BH₃⁷⁺ as a rhombus: a two-sided bound from Temple's inequality, with the next level bounded by Sturmians

An electron moves around these fixed nuclei, with positions (x, y, z) in bohr:
  1: charge 5 at (0.014, 0, 0)
  2: charge 1 at (−0.856, 0, 0)
  3: charge 1 at (−0.421, 0.25, 0)
  4: charge 1 at (−0.421, −0.25, 0)
E is the ground-state energy. In atomic units, without the constant repulsion between the nuclei, H = −∇²/2 + V, where V is the sum over the nuclei of −(charge)/(distance from the nucleus). Write Δ for ∇².
A variational calculation with many Gaussians gives E ≈ −17.735 (computed). It guides the search, but the proof does not rely on it. The task is to bound E from both sides, without a basis set. Proved bounds are rounded outwards at each step, and the window comes from the printed bounds.

Let E₁ be the next level among states that are even in y and z, as the lowest one is. On these states (H − E)(H − E₁) ≥ 0, as no level lies between. For a trial state with mean ⟨H⟩ < E₁ and variance σ² = ⟨H²⟩ − ⟨H⟩², that gives
  ⟨H⟩ − σ²/(E₁ − ⟨H⟩) ≤ E ≤ ⟨H⟩ (Temple's inequality).
E₁ may be replaced by a proved lower bound that is still above ⟨H⟩, but not by a variational estimate, which is too high. So first bound E₁ from below.

Let T = (k² − ∇²)/2. By the Birman–Schwinger principle, H has as many levels below −k²/2 as −kT⁻¹V has eigenvalues above k. For one nucleus of charge Z, that operator's eigenvalues are Z/n, and its eigenfunctions are the Sturmians of shell n, which are hydrogen-like orbitals that all have the exponent k. Keep the shells n ≤ N on each nucleus, and raise its other eigenvalues to Z/(N + 1). In the inner product ⟨f|T|g⟩, that gives
  −kT⁻¹V ≤ C + F,
where the number C is the sum of Z/(N + 1) over the nuclei, and F is the sum of Z(1/n − 1/(N + 1)) times the projection on each shell that is kept. F has finite rank, so its eigenvalues are those of a small matrix of the Sturmians' overlaps. These are polynomials times exponentials, such as (1 + kR) exp(−kR) for two 1s Sturmians a distance R apart. If C plus F's second largest eigenvalue on these states is at most k, then E₁ ≥ −k²/2. Each step tries one more shell on each group of nuclei, up to N = 3, and keeps the best if it gains enough. Here are the smallest such k, rounded up, as shells are added, where N is listed for the groups of nuclei {1}, {2} and {3, 4}:
  N | size of the matrix | C | k | F's two largest eigenvalues | −k²/2, rounded down
  1, 1, 1 | 3 | 4.000 | 4.71 | 2.637, 0.705 | −11.1
  2, 1, 1 | 5 | 3.167 | 4.48 | 3.491, 1.310 | −10.1 (kept)
  1, 2, 1 | 5 | 3.833 | 4.67 | 2.671, 0.835 | −11.0
  1, 1, 2 | 6 | 3.667 | 4.6 | 2.843, 0.932 | −10.6
  3, 1, 1 | 9 | 2.750 | 4.47 | 3.908, 1.712 | −10.0
  2, 2, 1 | 7 | 3.000 | 4.41 | 3.534, 1.409 | −9.8
  2, 1, 2 | 8 | 2.833 | 4.35 | 3.715, 1.510 | −9.5 (kept)
One more step, not shown, raises the bound by less than 5% of its distance from the computed E, so it is not kept. At k = 4.35, the condition was verified in interval arithmetic, which proves E₁ ≥ −9.5.

Terms that are alike share a coefficient, and are written as sums:
  Σ is over all the nuclei
  Σ_A is over nucleus 1
  Σ_B is over nucleus 2
  Σ_C is over nuclei 3 and 4
  Σ_K is over the pairs (1, 3) and (1, 4), 0.50 apart
  Σ_L is over the pairs (2, 3) and (2, 4), 0.50 apart
  Σ_M is over the pair (3, 4), 0.50 apart
  Σ_T is over the triple (1, 3, 4)
  Σ_U is over the triple (2, 3, 4)
Inside a sum, a, b and d are the electron's distances from the first, second and third nucleus. So |∇a| = 1 and Δa = 2/a, and c = ∇a·∇b is the cosine of the angle between the directions to the two nuclei. Also r² = x² + y² + z².

Now take ψ = P, with P a combination of Slater-like functions, so that Hψ = VP − ΔP/2. The variance is the mean square of Hψ/ψ − ⟨H⟩, the deviation of the local energy. The tables of regions show where that is large, but do not steer the search. Each round scans a fixed list of functions, with exponents and constants sized from the variational calculation, skipping any that are nearly combinations of those in use. Of the candidates that do not raise ⟨H⟩ too far, it keeps the one that gives the least σ². The others shown are sampled afterwards, favouring a low σ² or ⟨H⟩ but leaving out near-ties with the one kept. These rounds are only computed, and the last state is then treated rigorously.

Using the computed E, draw an exponent at random near 0.9√(−2E), and round it. Start with equal orbitals on all the nuclei, P = Σ(exp(−5.6a)).
Then ⟨H⟩ ≈ −11.72 and σ² ≈ 270. Temple's correction is about 270/2.2 ≈ 120.

Round 1. The variance comes from these regions:
  region | probability | share of σ² | mean deviation there
  within 0.2 of nucleus 1 | 8% | 4% | −11
  within 0.2 of nucleus 2 | 8% | 33% | 20
  within 0.2 of nucleus 3 or 4 | 19% | 54% | 13
  in between | 59% | 8% | −5
  over 0.5 from every nucleus | 6% | 1% | −6
Some of the candidates have these Laplacians:
  f = Σ_C(a exp(−5.6a)), Δf = Σ_C((2/a − 22.4 + 31.36a) exp(−5.6a)).
  f = Σ_A(exp(−5.6a)), Δf = Σ_A((31.36 − 11.2/a) exp(−5.6a)).
  f = Σ_C(exp(−15a)), Δf = Σ_C((225 − 30/a) exp(−15a)).
  f = Σ_K(b exp(−5.6a)), Δf = Σ_K((2/b − 11.2b/a + 31.36b − 11.2c) exp(−5.6a)).
  f = Σ_L((a² − b²) exp(−10a)), Δf = Σ_L((−60a + 20b²/a + 100a² − 100b² + 40bc) exp(−10a)).
With the coefficients that minimize σ² for each of the 90 candidates, the results include:
  function | its coefficient | ⟨H⟩ | σ²
  Σ_C(a exp(−5.6a)) | 6.6 | −12.79 | 48.7
  Σ_A(exp(−5.6a)) | 37 | −17.52 | 11.8
  Σ_C(exp(−15a)) | −0.42 | −12.31 | 150
  Σ_K(b exp(−5.6a)) | 23 | −16.37 | 33.5
  Σ_L((a² − b²) exp(−10a)) | 1.1 | −12.46 | 201
  Σ_T(exp(−1.9a − 1.9b − 1.9d)) | 51 | −13.95 | 73.4
Keep Σ_A(exp(−5.6a)). Rounded, P = Σ(exp(−5.6a)) + 40 Σ_A(exp(−5.6a)).
Then ⟨H⟩ ≈ −17.5 and σ² ≈ 12. Temple's correction is about 12/8.0 ≈ 1.5.

Round 2. The variance comes from these regions:
  region | probability | share of σ² | mean deviation there
  within 0.2 of nucleus 1 | 38% | 75% | 2.1
  within 0.2 of nucleus 2 | under 0.5% | 3% | 11
  within 0.2 of nucleus 3 or 4 | 2% | 5% | −3.9
  in between | 54% | 17% | −1.3
  over 0.5 from every nucleus | 6% | under 0.5% | −0.5
Some of the candidates have these Laplacians:
  f = exp(−5.6√(0.05 + r²)), Δf = (31.36r²/(0.05 + r²) + 5.6r²/((0.05 + r²)√(0.05 + r²)) − 16.8/√(0.05 + r²)) exp(−5.6√(0.05 + r²)).
  f = x exp(−5.6√(0.2 + r²))/(0.2 + r²), Δf = (−28x/((0.2 + r²)√(0.2 + r²)) − 10x/(0.2 + r²)² + 31.36r²x/(0.2 + r²)² + 28r²x/((0.2 + r²)²√(0.2 + r²)) + 8r²x/(0.2 + r²)³) exp(−5.6√(0.2 + r²)).
  f = Σ_K(ab exp(−5a − 5b)), Δf = Σ_K((2a/b + 2b/a − 10a(2 + c) − 10b(2 + c) + 2c + 50ab(1 + c)) exp(−5a − 5b)).
  f = x² exp(−10√(0.05 + r²)), Δf = (2 + 100r²x²/(0.05 + r²) + 10r²x²/((0.05 + r²)√(0.05 + r²)) − 70x²/√(0.05 + r²)) exp(−10√(0.05 + r²)).
  f = Σ_K((a − b) exp(−5.6a)), Δf = Σ_K((2/a − 11.2(a − b)/a − 2/b + 11.2(c − 1) + 31.36(a − b)) exp(−5.6a)).
With the coefficients that minimize σ² for each of the 89 candidates, the results include:
  function | its coefficient | ⟨H⟩ | σ²
  exp(−5.6√(0.05 + r²)) | 19 | −17.611 | 2.14
  x exp(−5.6√(0.2 + r²))/(0.2 + r²) | −15 | −17.602 | 10.9
  Σ_K(ab exp(−5a − 5b)) | 150 | −17.708 | 2.19
  x² exp(−10√(0.05 + r²)) | 410 | −17.553 | 10.0
  Σ_K((a − b) exp(−5.6a)) | 16 | −17.698 | 1.25
Keep Σ_K((a − b) exp(−5.6a)). Rounded, P = Σ(exp(−5.6a)) + 70 Σ_A(exp(−5.6a)) + 16 Σ_K((a − b) exp(−5.6a)).
Then ⟨H⟩ ≈ −17.69 and σ² ≈ 1.3. Temple's correction is about 1.3/8.2 ≈ 0.16.

Round 3. The variance comes from these regions:
  region | probability | share of σ² | mean deviation there
  within 0.2 of nucleus 1 | 34% | 45% | 0.8
  within 0.2 of nucleus 2 | under 0.5% | 11% | 5
  within 0.2 of nucleus 3 or 4 | 3% | 17% | −2.6
  in between | 57% | 26% | −0.3
  over 0.5 from every nucleus | 6% | 1% | −0.09
Some of the candidates have these Laplacians:
  f = Σ_M(exp(−4.48a − 1.12b) + exp(−1.12a − 4.48b)), Δf = Σ_M((−8.96/a − 2.24/b + 1.2544(17 + 8c)) exp(−4.48a − 1.12b) + (−2.24/a − 8.96/b + 1.2544(17 + 8c)) exp(−1.12a − 4.48b)).
  f = Σ_K(exp(−5.6a − 2.8b)), Δf = Σ_K((−11.2/a − 5.6/b + 7.84(5 + 4c)) exp(−5.6a − 2.8b)).
With the coefficients that minimize σ² for each of the 88 candidates, the results include:
  function | its coefficient | ⟨H⟩ | σ²
  Σ_M(exp(−4.48a − 1.12b) + exp(−1.12a − 4.48b)) | 190 | −17.721 | 0.670
  Σ_U((a + b + d) exp(−1.9a − 1.9b − 1.9d)) | 8.4 | −17.711 | 0.932
  Σ_T(exp(−1.9a − 1.9b − 1.9d)) | 45 | −17.728 | 0.327
  Σ_K(exp(−5.6a − 2.8b)) | −5.2 | −17.697 | 1.10
Keep Σ_T(exp(−1.9a − 1.9b − 1.9d)). Rounded, P = Σ(exp(−5.6a)) + 160 Σ_A(exp(−5.6a)) + 28 Σ_K((a − b) exp(−5.6a)) + 45 Σ_T(exp(−1.9a − 1.9b − 1.9d)).
Then ⟨H⟩ ≈ −17.728 and σ² ≈ 0.33. Temple's correction is about 0.33/8.2 ≈ 0.040.

Round 4. The variance comes from these regions:
  region | probability | share of σ² | mean deviation there
  within 0.2 of nucleus 1 | 32% | 52% | 0.2
  within 0.2 of nucleus 2 | under 0.5% | 2% | −1.3
  within 0.2 of nucleus 3 or 4 | 4% | 11% | 0.3
  in between | 58% | 34% | −0.14
  over 0.5 from every nucleus | 6% | 1% | −0.08
Some of the candidates have these Laplacians:
  f = Σ_B(a³ exp(−5.6a)), Δf = Σ_B((12a − 44.8a² + 31.36a³) exp(−5.6a)).
  f = Σ_L((a − b) exp(−5.6a)), Δf = Σ_L((2/a − 11.2(a − b)/a − 2/b + 11.2(c − 1) + 31.36(a − b)) exp(−5.6a)).
  f = Σ_K(ab exp(−7.5a − 7.5b)), Δf = Σ_K((2a/b + 2b/a − 15a(2 + c) − 15b(2 + c) + 2c + 112.5ab(1 + c)) exp(−7.5a − 7.5b)).
  f = Σ_K(exp(−5.6a)/(0.3 + b)), Δf = Σ_K((−11.2/(a(0.3 + b)) + 31.36/(0.3 + b) − 2/(b(0.3 + b)²) + 11.2c/(0.3 + b)² + 2/(0.3 + b)³) exp(−5.6a)).
With the coefficients that minimize σ² for each of the 87 candidates, the results include:
  function | its coefficient | ⟨H⟩ | σ²
  Σ_B(a³ exp(−5.6a)) | 12 | −17.7288 | 0.319
  Σ_L((a − b) exp(−5.6a)) | 0.31 | −17.7286 | 0.323
  Σ_K(ab exp(−7.5a − 7.5b)) | 220 | −17.7278 | 0.311
  Σ_K(exp(−5.6a)/(0.3 + b)) | −6.4 | −17.7336 | 0.102
  Σ_K(exp(−5.6a − 2.8b)) | −18 | −17.7336 | 0.0917
Keep Σ_K(exp(−5.6a − 2.8b)). Rounded, P = Σ(exp(−5.6a)) + 150 Σ_A(exp(−5.6a)) + 26 Σ_K((a − b) exp(−5.6a)) + 40 Σ_T(exp(−1.9a − 1.9b − 1.9d)) − 18 Σ_K(exp(−5.6a − 2.8b)).
Then ⟨H⟩ ≈ −17.733 and σ² ≈ 0.094. Temple's correction is about 0.094/8.2 ≈ 0.011.
One more round finds a smaller σ², but it is below the search's preset floor on σ², so that state is not kept, and the search stops.

For the last state kept, integration with interval arithmetic on boxes, with separate bounds at the nuclei and far away, gives −17.7343 ≤ ⟨H⟩ ≤ −17.7323 and σ² ≤ 0.0942. Temple's correction is at most 0.0942/8.23 ≤ 0.0115, which proves −17.7458 ≤ E ≤ −17.7323, a window of 0.014.